Three-index inequalities that P, Q and G leave violated

Example 1: boron trichloride with its B–Cl4 bond stretched to 2.05 Å, in 6-31G

Boron trichloride (BCl₃, SMILES ClB(Cl)Cl, with its heavy atoms numbered from the left), with its B–Cl4 bond stretched from 1.72 to 2.05 Å. Its nuclei are fixed at these points, in Å:
Cl1 0 −1.493 −0.961
B 0 0 −0.099
Cl3 0 1.493 −0.961
Cl4 0 0 1.951
We keep 24 electrons in 32 localized RHF/6-31G orbitals, and freeze 32 core electrons. Filled in Hartree–Fock: 1 = s(Cl1), 2 = px(Cl1), 3 = p(Cl1), 4 = σ(Cl1–B), 5 = σ(B–Cl3), 6 = σ(B–Cl4), 7 = s(Cl3), 8 = px(Cl3), 9 = p(Cl3), 10 = s(Cl4), 11 = px(Cl4), 12 = py(Cl4). Empty: 13 = σ*(Cl1–B), 14 = px(B), 15 = σ*(B–Cl3), 16 = σ*(B–Cl4). Outer (empty, and beyond the valence shells): 17–20 = s, px, py, pz on Cl1; 21–24 = s, px, py, pz on B; 25–28 = s, px, py, pz on Cl3; 29–32 = s, px, py, pz on Cl4.

H is the Hamiltonian in these orbitals, defined by its integrals rounded to doubles, and E₀ is its lowest singlet energy, in this finite basis and not the continuum. Energies are in millihartree, measured from the Hartree–Fock energy, rounded to −1403.14273 hartree. Hartree–Fock means the solution that our iterations reach, which need not be the lowest. Bounds are proved, rounding errors included, and other numbers are only computed. The bounds are rounded outwards, and the windows between them come from the printed numbers. A solve can stop short of its optimum, usually by under 0.1 millihartree, so two solves of the same program can differ slightly.

A lower bound L comes from a semidefinite program that writes H − L as a sum of squares, plus terms that vanish at this electron number and spin. The P, Q and G conditions supply the squares O†O in which O is a sum of terms a_p a_q (P), of terms a†_p a†_q (Q), or of terms a†_p a_q and a constant (G). The T2′ condition supplies (C + u)†(C + u) + (C + v)(C + v)†, whose three-body parts cancel. Here C is a sum of cubic terms a†_p a_q a_r, and u and v are sums of single annihilators. The T1 condition supplies C†C + CC† with C a sum of terms a_p a_q a_r. For a singlet, T1 and T2′ each split by the spin of C, into a doublet and a quartet part. The quartet part of T2′ has no u or v, so it is plain T2. The dual program minimizes the energy over one- and two-electron density matrices that give the vanishing terms a zero mean and no allowed square a negative one. No real state need have these relaxed density matrices. A square's mean is a quadratic form in its coefficients, so each condition says that this form's matrix has no negative eigenvalue. To write it, we normal-order the terms with respect to Hartree–Fock, and count distinct products of spin-orbital operators as orthonormal.

An upper bound comes from a trial state, for which we try two or more choices of orbitals and starting point, suggested by a rough solve with the whole T2′ doublet, and keep the most promising. Apart from the bound, we compute the state's second-order perturbation correction, from a random sample of its terms if there are too many to sum.

A selected-CI trial state of about 1 million determinants in localized orbitals gives E₀ ≤ −208.7, and second-order perturbation theory would lower its energy by 4.3. P, Q and G give E₀ ≥ −286.0, so the window between the bounds is 77.3 wide.

We show by hand that no state has the relaxed density matrices of P, Q and G. Any C that is cubic in creators and annihilators has {C†, C} = C†C + CC† ≥ 0, and this anticommutator is at most a two-electron operator. To find short C that violate it, we take the terms that weigh most in the lowest eigenvectors of the T1 and T2 matrices, up to 900 for each spin and symmetry, and run a beam search over sums of up to four of them. Here are a few, picked for both violation and variety, with their coefficients rounded to integers. Spin orbitals are written as an orbital's number and a spin, n is a†a, and means are in thousandths. Everything is real, so ⟨{B†, A}⟩ = ⟨{A†, B}⟩.

Inequality 1 is of type T1, on 2 = px(Cl1), 14 = px(B) and 18 = outer px(Cl1).
Let C = a18↑ a14↑ a2↑.
{C†, C} = 1 − n2↑ − n14↑ − n18↑ + n2↑ n14↑ + n2↑ n18↑ + n14↑ n18↑
operator | trial state | relaxed
n2↑ | 987.94 | 980.30
n14↑ | 21.39 | 35.02
n18↑ | 3.95 | 5.93
n2↑ n14↑ | 14.25 | 18.36
n2↑ n18↑ | 0.47 | 0.39
n14↑ n18↑ | 0.06 | 1.30
At the relaxed density matrices:
⟨{C†, C}⟩ = 1000 − 980.30 − 35.02 − 5.93 + 18.36 + 0.39 + 1.30 = −1.20
That is negative, where the trial state gives 1.50. Imposing T1 on this triple of orbitals, with every choice of spins, raises the lower bound by 0.01.

Inequality 2 is of type T1, on 11 = px(Cl4), 14 = px(B) and 30 = outer px(Cl4).
Let C = a30↑ a14↑ a11↑.
{C†, C} = 1 − n11↑ − n14↑ − n30↑ + n11↑ n14↑ + n11↑ n30↑ + n14↑ n30↑
operator | trial state | relaxed
n11↑ | 989.67 | 981.25
n14↑ | 21.39 | 35.02
n30↑ | 4.85 | 6.42
n11↑ n14↑ | 16.58 | 20.67
n11↑ n30↑ | 0.49 | 0.28
n14↑ n30↑ | 0.08 | 1.44
At the relaxed density matrices:
⟨{C†, C}⟩ = 1000 − 981.25 − 35.02 − 6.42 + 20.67 + 0.28 + 1.44 = −0.30
That is negative, where the trial state gives 1.24. Imposing T1 on this triple of orbitals, with every choice of spins, raises the lower bound by less than 0.01.

Inequality 3 is of type T1, on 8 = px(Cl3), 14 = px(B), 22 = outer px(B) and 26 = outer px(Cl3).
Let A = a26↑ a14↑ a8↑ and B = a22↑ a14↑ a8↑.
{A†, A} = 1 − n8↑ − n14↑ − n26↑ + n8↑ n14↑ + n8↑ n26↑ + n14↑ n26↑
{B†, B} = 1 − n8↑ − n14↑ − n22↑ + n8↑ n14↑ + n8↑ n22↑ + n14↑ n22↑
{A†, B} = −a†26↑ a22↑ + n8↑ a†26↑ a22↑ + n14↑ a†26↑ a22↑
operator | trial state | relaxed
n8↑ | 987.94 | 980.30
n14↑ | 21.39 | 35.02
n26↑ | 3.95 | 5.93
n8↑ n14↑ | 14.25 | 18.36
n8↑ n26↑ | 0.47 | 0.39
n14↑ n26↑ | 0.06 | 1.30
a†26↑ a22↑ | 0.50 | 0.80
n8↑ a†26↑ a22↑ | 0.00 | −0.03
n14↑ a†26↑ a22↑ | 0.00 | 0.03
n22↑ | 0.85 | 1.93
n8↑ n22↑ | 0.57 | 0.62
n14↑ n22↑ | 0.01 | 0.25
At the relaxed density matrices:
⟨{A†, A}⟩ = 1000 − 980.30 − 35.02 − 5.93 + 18.36 + 0.39 + 1.30 = −1.20
⟨{B†, B}⟩ = 1000 − 980.30 − 35.02 − 1.93 + 18.36 + 0.62 + 0.25 = 1.98
⟨{A†, B}⟩ = −0.80 − 0.03 + 0.03 = −0.80
Take C = 3A + B. Then ⟨{C†, C}⟩ = −9·1.20 + 1.98 − 6·0.80 = −13.62.
That is negative, where the trial state gives 15.15. Imposing T1 on these triples of orbitals, with every choice of spins, raises the lower bound by 0.02.

Inequality 4 is of type T1, on 2 = px(Cl1), 14 = px(B), 18 = outer px(Cl1) and 22 = outer px(B).
Let A = a18↑ a14↑ a2↓, B = a18↑ a2↑ a14↓, D = a14↑ a2↑ a18↓ and F = a14↑ a2↑ a22↓.
{A†, A} = 1 − n14↑ − n18↑ − n2↓ + n14↑ n18↑ + n2↓ n14↑ + n2↓ n18↑
{B†, B} = 1 − n2↑ − n18↑ − n14↓ + n2↑ n18↑ + n2↑ n14↓ + n14↓ n18↑
{D†, D} = 1 − n2↑ − n14↑ − n18↓ + n2↑ n14↑ + n2↑ n18↓ + n14↑ n18↓
{F†, F} = 1 − n2↑ − n14↑ − n22↓ + n2↑ n14↑ + n2↑ n22↓ + n14↑ n22↓
{A†, B} = a†14↑ a†2↓ a14↓ a2↑
{A†, D} = −a†18↑ a†2↓ a18↓ a2↑
{A†, F} = −a†18↑ a†2↓ a22↓ a2↑
{B†, D} = a†18↑ a†14↓ a18↓ a14↑
{B†, F} = a†18↑ a†14↓ a22↓ a14↑
{D†, F} = −a†18↓ a22↓ + n2↑ a†18↓ a22↓ + n14↑ a†18↓ a22↓
operator | trial state | relaxed
n14↑ | 21.39 | 35.02
n18↑ | 3.95 | 5.93
n2↓ | 987.94 | 980.30
n14↑ n18↑ | 0.06 | 1.30
n2↓ n14↑ | 18.90 | 25.44
n2↓ n18↑ | 2.42 | 2.54
a†14↑ a†2↓ a14↓ a2↑ | 4.65 | 7.08
a†18↑ a†2↓ a18↓ a2↑ | 1.95 | 2.15
a†18↑ a†2↓ a22↓ a2↑ | 0.30 | 0.39
n2↑ | 987.94 | 980.30
n14↓ | 21.39 | 35.02
n2↑ n18↑ | 0.47 | 0.39
n2↑ n14↓ | 18.90 | 25.44
n14↓ n18↑ | 0.44 | 2.20
a†18↑ a†14↓ a18↓ a14↑ | 0.38 | 0.90
a†18↑ a†14↓ a22↓ a14↑ | 0.08 | 0.27
n18↓ | 3.95 | 5.93
n2↑ n14↑ | 14.25 | 18.36
n2↑ n18↓ | 2.42 | 2.54
n14↑ n18↓ | 0.44 | 2.20
a†18↓ a22↓ | 0.50 | 0.80
n2↑ a†18↓ a22↓ | 0.30 | 0.36
n14↑ a†18↓ a22↓ | 0.08 | 0.30
n22↓ | 0.85 | 1.93
n2↑ n22↓ | 0.77 | 1.04
n14↑ n22↓ | 0.13 | 0.71
At the relaxed density matrices:
⟨{A†, A}⟩ = 1000 − 35.02 − 5.93 − 980.30 + 1.30 + 25.44 + 2.54 = 8.03
⟨{B†, B}⟩ = 1000 − 980.30 − 5.93 − 35.02 + 0.39 + 25.44 + 2.20 = 6.78
⟨{D†, D}⟩ = 1000 − 980.30 − 35.02 − 5.93 + 18.36 + 2.54 + 2.20 = 1.85
⟨{F†, F}⟩ = 1000 − 980.30 − 35.02 − 1.93 + 18.36 + 1.04 + 0.71 = 2.86
⟨{A†, B}⟩ = 7.08
⟨{A†, D}⟩ = −2.15
⟨{A†, F}⟩ = −0.39
⟨{B†, D}⟩ = 0.90
⟨{B†, F}⟩ = 0.27
⟨{D†, F}⟩ = −0.80 + 0.36 + 0.30 = −0.14
Take C = 3A − 3B + 3D + F. Then ⟨{C†, C}⟩ = 9·8.03 + 9·6.78 + 9·1.85 + 2.86 − 18·7.08 − 18·2.15 − 6·0.39 − 18·0.90 − 6·0.27 − 6·0.14 = −34.34.
That is negative, where the trial state gives 42.47. Imposing T1 on these triples of orbitals, with every choice of spins, raises the lower bound by 0.02.

Inequality 5 is of type T1, on 7 = s(Cl3), 8 = px(Cl3), 14 = px(B), 15 = σ*(B–Cl3) and 26 = outer px(Cl3).
Let A = a26↑ a14↑ a8↓, B = a26↑ a8↑ a14↓, D = a14↑ a8↑ a26↓ and F = a15↑ a14↑ a7↓.
{A†, A} = 1 − n14↑ − n26↑ − n8↓ + n14↑ n26↑ + n8↓ n14↑ + n8↓ n26↑
{B†, B} = 1 − n8↑ − n26↑ − n14↓ + n8↑ n26↑ + n8↑ n14↓ + n14↓ n26↑
{D†, D} = 1 − n8↑ − n14↑ − n26↓ + n8↑ n14↑ + n8↑ n26↓ + n14↑ n26↓
{F†, F} = 1 − n14↑ − n15↑ − n7↓ + n14↑ n15↑ + n7↓ n14↑ + n7↓ n15↑
{A†, B} = a†14↑ a†8↓ a14↓ a8↑
{A†, D} = −a†26↑ a†8↓ a26↓ a8↑
{A†, F} = a†26↑ a†8↓ a7↓ a15↑
{B†, D} = a†26↑ a†14↓ a26↓ a14↑
{B†, F} = 0
{D†, F} = −a†8↑ a†26↓ a7↓ a15↑
operator | trial state | relaxed
n14↑ | 21.39 | 35.02
n26↑ | 3.95 | 5.93
n8↓ | 987.94 | 980.30
n14↑ n26↑ | 0.06 | 1.30
n8↓ n14↑ | 18.90 | 25.44
n8↓ n26↑ | 2.42 | 2.54
a†14↑ a†8↓ a14↓ a8↑ | 4.65 | 7.08
a†26↑ a†8↓ a26↓ a8↑ | 1.95 | 2.15
a†26↑ a†8↓ a7↓ a15↑ | −0.23 | −1.35
n8↑ | 987.94 | 980.30
n14↓ | 21.39 | 35.02
n8↑ n26↑ | 0.47 | 0.39
n8↑ n14↓ | 18.90 | 25.44
n14↓ n26↑ | 0.44 | 2.20
a†26↑ a†14↓ a26↓ a14↑ | 0.38 | 0.90
n26↓ | 3.95 | 5.93
n8↑ n14↑ | 14.25 | 18.36
n8↑ n26↓ | 2.42 | 2.54
n14↑ n26↓ | 0.44 | 2.20
a†8↑ a†26↓ a7↓ a15↑ | −0.03 | −0.30
n15↑ | 13.79 | 19.80
n7↓ | 993.73 | 990.55
n14↑ n15↑ | 1.29 | 5.62
n7↓ n14↑ | 20.70 | 31.28
n7↓ n15↑ | 12.60 | 15.30
At the relaxed density matrices:
⟨{A†, A}⟩ = 1000 − 35.02 − 5.93 − 980.30 + 1.30 + 25.44 + 2.54 = 8.03
⟨{B†, B}⟩ = 1000 − 980.30 − 5.93 − 35.02 + 0.39 + 25.44 + 2.20 = 6.78
⟨{D†, D}⟩ = 1000 − 980.30 − 35.02 − 5.93 + 18.36 + 2.54 + 2.20 = 1.85
⟨{F†, F}⟩ = 1000 − 35.02 − 19.80 − 990.55 + 5.62 + 31.28 + 15.30 = 6.83
⟨{A†, B}⟩ = 7.08
⟨{A†, D}⟩ = −2.15
⟨{A†, F}⟩ = −1.35
⟨{B†, D}⟩ = 0.90
⟨{D†, F}⟩ = 0.30
Take C = 4A − 4B + 4D + F. Then ⟨{C†, C}⟩ = 16·8.03 + 16·6.78 + 16·1.85 + 6.83 − 32·7.08 − 32·2.15 − 8·1.35 − 32·0.90 + 8·0.30 = −59.17.
That is negative, where the trial state gives 76.08. Imposing T1 on these triples of orbitals, with every choice of spins, raises the lower bound by 0.02.

Now we try longer operators. For each condition below we find the lowest eigenvector of its whole matrix at the relaxed density matrices of P, Q and G. We rank its cubic terms by their squared coefficient times their diagonal element's height above that eigenvalue. We take the highest, with every choice of spins on the same orbitals, and impose the condition on those alone, with any u and v for T2′. The eigenvalues are those of that smaller matrix, in thousandths. A negative eigenvalue is a violation, and any above −0.05 is shown as 0.

T1 doublet:
cubic terms | lowest eigenvalue | fifth | E₀ ≥ | gain
16 | 0 | 0 | −286.0 | 0.0
42 | −0.7 | 0 | −286.0 | 0.0
140 | −3.7 | −0.1 | −285.9 | 0.1
409 | −6.4 | −2.3 | −285.5 | 0.5
1378 | −8.3 | −5.4 | −283.1 | 2.9
3827 | −8.8 | −6.8 | −273.0 | 13.0
10912 (all) | −8.9 | −8.3 | −261.3 | 24.7

T1 quartet:
cubic terms | lowest eigenvalue | fifth | E₀ ≥ | gain
10 | −0.8 | 0 | −286.0 | 0.0
30 | −4.4 | 0 | −285.8 | 0.2
100 | −6.0 | 0 | −285.5 | 0.5
300 | −6.6 | −0.6 | −285.2 | 0.8
1000 | −6.8 | −1.8 | −283.9 | 2.1
4960 (all) | −6.8 | −3.6 | −277.4 | 8.6

T2 quartet:
cubic terms | lowest eigenvalue | fifth | E₀ ≥ | gain
10 | −0.3 | 0 | −286.0 | 0.0
30 | −2.8 | 0 | −285.9 | 0.1
100 | −5.2 | 0 | −285.7 | 0.3
300 | −6.9 | −1.7 | −285.2 | 0.8
1000 | −8.1 | −4.1 | −282.5 | 3.5
3000 | −8.6 | −5.5 | −277.1 | 8.9
15872 (all) | −8.6 | −7.2 | −259.8 | 26.2

T2′ doublet:
cubic terms | lowest eigenvalue | fifth | E₀ ≥ | gain
15 | 0 | 0 | −286.0 | 0.0
47 | −6.0 | 0 | −285.8 | 0.2
158 | −16.9 | 0 | −284.4 | 1.6
484 | −24.7 | −4.2 | −280.5 | 5.5
1511 | −31.3 | −8.1 | −269.6 | 16.4
4330 | −34.8 | −14.6 | −251.7 | 34.3
32768 (all) | −36.4 | −28.0 | −215.4 | 70.6

Example 2: silylamine with its N–Si bond stretched to 2.05 Å, in 6-31G

The definitions and methods carry over from above, with every symbol now referring to this example.

Silylamine (H₅NSi, SMILES N[SiH3]), with its N–Si bond stretched from 1.72 to 2.05 Å. Its nuclei are fixed at these points, in Å:
N 1.354 0.077 0
Si −0.694 −0.007 0
H3 1.851 −0.226 0.822
H4 1.851 −0.226 −0.822
H5 −1.099 0.686 1.22
H6 −1.269 −1.362 0
H7 −1.099 0.686 −1.22
We keep 14 electrons in 26 localized RHF/6-31G orbitals, and freeze 12 core electrons. Filled in Hartree–Fock: 1 = sp(N), 2 = σ(N–Si), 3 = σ(N–H3), 4 = σ(N–H4), 5 = σ(Si–H5), 6 = σ(Si–H6), 7 = σ(Si–H7). Empty: 8 = σ*(N–Si), 9 = σ*(N–H3), 10 = σ*(N–H4), 11 = σ*(Si–H5), 12 = σ*(Si–H6), 13 = σ*(Si–H7). Outer (empty, and beyond the valence shells): 14–17 = s, px, py, pz on N; 18–21 = s, px, py, pz on Si; 22 = s on H3; 23 = s on H4; 24 = s on H5; 25 = s on H6; 26 = s on H7.

Energies are in millihartree, measured from the Hartree–Fock energy, rounded to −346.18350 hartree.

A selected-CI trial state of about 1 million determinants in localized orbitals gives E₀ ≤ −202.9, and second-order perturbation theory would lower its energy by 1.2. P, Q and G give E₀ ≥ −260.7, so the window between the bounds is 57.8 wide.

Inequality 1 is of type T1, on 1 = sp(N), 3 = σ(N–H3) and 9 = σ*(N–H3).
Let C = a9↑ a3↑ a1↑.
{C†, C} = 1 − n1↑ − n3↑ − n9↑ + n1↑ n3↑ + n1↑ n9↑ + n3↑ n9↑
operator | trial state | relaxed
n1↑ | 984.74 | 961.13
n3↑ | 985.63 | 982.15
n9↑ | 11.70 | 16.21
n1↑ n3↑ | 971.26 | 947.71
n1↑ n9↑ | 10.44 | 9.52
n3↑ n9↑ | 1.59 | 1.52
At the relaxed density matrices:
⟨{C†, C}⟩ = 1000 − 961.13 − 982.15 − 16.21 + 947.71 + 9.52 + 1.52 = −0.74
That is negative, where the trial state gives 1.22. Imposing T1 on this triple of orbitals, with every choice of spins, raises the lower bound by 0.01.

Inequality 2 is of type T2, on 1 = sp(N), 5 = σ(Si–H5), 7 = σ(Si–H7), 11 = σ*(Si–H5) and 13 = σ*(Si–H7).
Let A = a†1↓ a13↑ a7↑ and B = a†1↓ a11↑ a5↑.
{A†, A} = n1↓ + n7↑ n13↑ − n1↓ n7↑ − n1↓ n13↑
{B†, B} = n1↓ + n5↑ n11↑ − n1↓ n5↑ − n1↓ n11↑
{A†, B} = a†7↑ a†13↑ a11↑ a5↑
operator | trial state | relaxed
n1↓ | 984.74 | 961.13
n7↑ n13↑ | 2.50 | 2.43
n1↓ n7↑ | 970.54 | 951.98
n1↓ n13↑ | 12.07 | 12.21
a†7↑ a†13↑ a11↑ a5↑ | −0.16 | −0.42
n5↑ n11↑ | 2.50 | 2.43
n1↓ n5↑ | 970.54 | 951.98
n1↓ n11↑ | 12.07 | 12.21
At the relaxed density matrices:
⟨{A†, A}⟩ = 961.13 + 2.43 − 951.98 − 12.21 = −0.63
⟨{B†, B}⟩ = 961.13 + 2.43 − 951.98 − 12.21 = −0.63
⟨{A†, B}⟩ = −0.42
Take C = A + B. Then ⟨{C†, C}⟩ = −0.63 − 0.63 − 2·0.42 = −2.10.
That is negative, where the trial state gives 8.94. Imposing T2′ on these triples of orbitals, with every choice of spins and any u and v, raises the lower bound by 0.01.

Inequality 3 is of type T1, on 1 = sp(N), 2 = σ(N–Si), 4 = σ(N–H4), 9 = σ*(N–H3) and 10 = σ*(N–H4).
Let A = a10↑ a4↑ a1↑ and B = a9↑ a4↑ a2↑.
{A†, A} = 1 − n1↑ − n4↑ − n10↑ + n1↑ n4↑ + n1↑ n10↑ + n4↑ n10↑
{B†, B} = 1 − n2↑ − n4↑ − n9↑ + n2↑ n4↑ + n2↑ n9↑ + n4↑ n9↑
{A†, B} = a†1↑ a†10↑ a9↑ a2↑
operator | trial state | relaxed
n1↑ | 984.74 | 961.13
n4↑ | 985.63 | 982.15
n10↑ | 11.70 | 16.21
n1↑ n4↑ | 971.26 | 947.71
n1↑ n10↑ | 10.44 | 9.52
n4↑ n10↑ | 1.59 | 1.52
a†1↑ a†10↑ a9↑ a2↑ | 0.31 | 1.67
n2↑ | 977.47 | 970.02
n9↑ | 11.70 | 16.21
n2↑ n4↑ | 963.97 | 957.71
n2↑ n9↑ | 10.58 | 10.19
n4↑ n9↑ | 10.86 | 11.15
At the relaxed density matrices:
⟨{A†, A}⟩ = 1000 − 961.13 − 982.15 − 16.21 + 947.71 + 9.52 + 1.52 = −0.74
⟨{B†, B}⟩ = 1000 − 970.02 − 982.15 − 16.21 + 957.71 + 10.19 + 11.15 = 10.67
⟨{A†, B}⟩ = 1.67
Take C = 4A − B. Then ⟨{C†, C}⟩ = −16·0.74 + 10.67 − 8·1.67 = −14.53.
That is negative, where the trial state gives 27.65. Imposing T1 on these triples of orbitals, with every choice of spins, raises the lower bound by 0.02.

Inequality 4 is of type T1, on 1 = sp(N), 3 = σ(N–H3), 4 = σ(N–H4) and 9 = σ*(N–H3).
Let A = a9↑ a3↑ a1↓, B = a9↑ a1↑ a3↓ and D = a9↑ a4↑ a1↓.
{A†, A} = 1 − n3↑ − n9↑ − n1↓ + n3↑ n9↑ + n1↓ n3↑ + n1↓ n9↑
{B†, B} = 1 − n1↑ − n9↑ − n3↓ + n1↑ n9↑ + n1↑ n3↓ + n3↓ n9↑
{D†, D} = 1 − n4↑ − n9↑ − n1↓ + n4↑ n9↑ + n1↓ n4↑ + n1↓ n9↑
{A†, B} = a†3↑ a†1↓ a3↓ a1↑
{A†, D} = −a†3↑ a4↑ + n9↑ a†3↑ a4↑ + n1↓ a†3↑ a4↑
{B†, D} = a†1↑ a†3↓ a1↓ a4↑
operator | trial state | relaxed
n3↑ | 985.63 | 982.15
n9↑ | 11.70 | 16.21
n1↓ | 984.74 | 961.13
n3↑ n9↑ | 1.59 | 1.52
n1↓ n3↑ | 972.26 | 949.92
n1↓ n9↑ | 10.11 | 9.28
a†3↑ a†1↓ a3↓ a1↑ | 0.99 | 2.20
a†3↑ a4↑ | 1.87 | 1.56
n9↑ a†3↑ a4↑ | 0.89 | 1.16
n1↓ a†3↑ a4↑ | 1.79 | 2.31
n1↑ | 984.74 | 961.13
n3↓ | 985.63 | 982.15
n1↑ n9↑ | 10.44 | 9.52
n1↑ n3↓ | 972.26 | 949.92
n3↓ n9↑ | 4.43 | 4.02
a†1↑ a†3↓ a1↓ a4↑ | 0.04 | 0.52
n4↑ | 985.63 | 982.15
n4↑ n9↑ | 10.86 | 11.15
n1↓ n4↑ | 972.26 | 949.92
At the relaxed density matrices:
⟨{A†, A}⟩ = 1000 − 982.15 − 16.21 − 961.13 + 1.52 + 949.92 + 9.28 = 1.23
⟨{B†, B}⟩ = 1000 − 961.13 − 16.21 − 982.15 + 9.52 + 949.92 + 4.02 = 3.97
⟨{D†, D}⟩ = 1000 − 982.15 − 16.21 − 961.13 + 11.15 + 949.92 + 9.28 = 10.86
⟨{A†, B}⟩ = 2.20
⟨{A†, D}⟩ = −1.56 + 1.16 + 2.31 = 1.91
⟨{B†, D}⟩ = 0.52
Take C = 6A − 3B − D. Then ⟨{C†, C}⟩ = 36·1.23 + 9·3.97 + 10.86 − 36·2.20 − 12·1.91 + 6·0.52 = −8.13.
That is negative, where the trial state gives 79.62. Imposing T1 on these triples of orbitals, with every choice of spins, raises the lower bound by 0.02.

Inequality 5 is of type T1, on 5 = σ(Si–H5), 6 = σ(Si–H6), 7 = σ(Si–H7), 8 = σ*(N–Si) and 11 = σ*(Si–H5).
Let A = a11↑ a5↑ a8↓, B = a8↑ a5↑ a11↓, D = a7↑ a5↑ a6↓ and F = a6↑ a5↑ a7↓.
{A†, A} = 1 − n5↑ − n11↑ − n8↓ + n5↑ n11↑ + n5↑ n8↓ + n8↓ n11↑
{B†, B} = 1 − n5↑ − n8↑ − n11↓ + n5↑ n8↑ + n5↑ n11↓ + n8↑ n11↓
{D†, D} = 1 − n5↑ − n7↑ − n6↓ + n5↑ n7↑ + n5↑ n6↓ + n6↓ n7↑
{F†, F} = 1 − n5↑ − n6↑ − n7↓ + n5↑ n6↑ + n5↑ n7↓ + n6↑ n7↓
{A†, B} = a†11↑ a†8↓ a11↓ a8↑
{A†, D} = a†11↑ a†8↓ a6↓ a7↑
{A†, F} = a†11↑ a†8↓ a7↓ a6↑
{B†, D} = a†8↑ a†11↓ a6↓ a7↑
{B†, F} = a†8↑ a†11↓ a7↓ a6↑
{D†, F} = a†7↑ a†6↓ a7↓ a6↑
operator | trial state | relaxed
n5↑ | 985.51 | 979.31
n11↑ | 12.49 | 19.41
n8↓ | 19.71 | 31.93
n5↑ n11↑ | 2.50 | 2.43
n5↑ n8↓ | 18.88 | 21.45
n8↓ n11↑ | 0.81 | 7.88
a†11↑ a†8↓ a11↓ a8↑ | 0.46 | 0.62
a†11↑ a†8↓ a6↓ a7↑ | −5.31 | −26.60
a†11↑ a†8↓ a7↓ a6↑ | −5.00 | −25.14
n8↑ | 19.71 | 31.93
n11↓ | 12.49 | 19.41
n5↑ n8↑ | 18.68 | 21.56
n5↑ n11↓ | 2.83 | 2.70
n8↑ n11↓ | 0.81 | 7.88
a†8↑ a†11↓ a6↓ a7↑ | −5.00 | −25.14
a†8↑ a†11↓ a7↓ a6↑ | −5.31 | −26.60
n7↑ | 985.51 | 979.31
n6↓ | 985.58 | 978.84
n5↑ n7↑ | 971.49 | 968.83
n5↑ n6↓ | 972.09 | 968.41
n6↓ n7↑ | 972.09 | 968.41
a†7↑ a†6↓ a7↓ a6↑ | 0.55 | 0.12
n6↑ | 985.58 | 978.84
n7↓ | 985.51 | 979.31
n5↑ n6↑ | 971.54 | 968.29
n5↑ n7↓ | 971.98 | 968.92
n6↑ n7↓ | 972.09 | 968.41
At the relaxed density matrices:
⟨{A†, A}⟩ = 1000 − 979.31 − 19.41 − 31.93 + 2.43 + 21.45 + 7.88 = 1.11
⟨{B†, B}⟩ = 1000 − 979.31 − 31.93 − 19.41 + 21.56 + 2.70 + 7.88 = 1.49
⟨{D†, D}⟩ = 1000 − 979.31 − 979.31 − 978.84 + 968.83 + 968.41 + 968.41 = 968.19
⟨{F†, F}⟩ = 1000 − 979.31 − 978.84 − 979.31 + 968.29 + 968.92 + 968.41 = 968.16
⟨{A†, B}⟩ = 0.62
⟨{A†, D}⟩ = −26.60
⟨{A†, F}⟩ = −25.14
⟨{B†, D}⟩ = −25.14
⟨{B†, F}⟩ = −26.60
⟨{D†, F}⟩ = 0.12
Take C = 20A + 16B + D + F. Then ⟨{C†, C}⟩ = 400·1.11 + 256·1.49 + 968.19 + 968.16 + 640·0.62 − 40·26.60 − 40·25.14 − 32·25.14 − 32·26.60 + 2·0.12 = −566.45.
That is negative, where the trial state gives 4443.42. Imposing T1 on these triples of orbitals, with every choice of spins, raises the lower bound by less than 0.01.

Now we try longer operators.

T2 quartet:
cubic terms | lowest eigenvalue | fifth | E₀ ≥ | gain
10 | 0 | 0 | −260.7 | 0.0
30 | −3.2 | 0 | −260.4 | 0.3
100 | −7.7 | −2.3 | −259.3 | 1.4
300 | −9.3 | −4.1 | −258.2 | 2.5
1000 | −10.4 | −7.2 | −254.9 | 5.8
3000 | −10.7 | −8.9 | −249.4 | 11.3
8450 (all) | −10.7 | −9.7 | −237.0 | 23.7

T2′ doublet:
cubic terms | lowest eigenvalue | fifth | E₀ ≥ | gain
14 | 0 | 0 | −260.7 | 0.0
50 | −11.1 | −0.2 | −259.4 | 1.3
158 | −20.5 | −6.1 | −256.3 | 4.4
486 | −27.5 | −12.5 | −250.9 | 9.8
1564 | −32.3 | −16.8 | −238.7 | 22.0
4302 | −34.6 | −25.6 | −225.7 | 35.0
17576 (all) | −35.3 | −29.7 | −205.8 | 54.9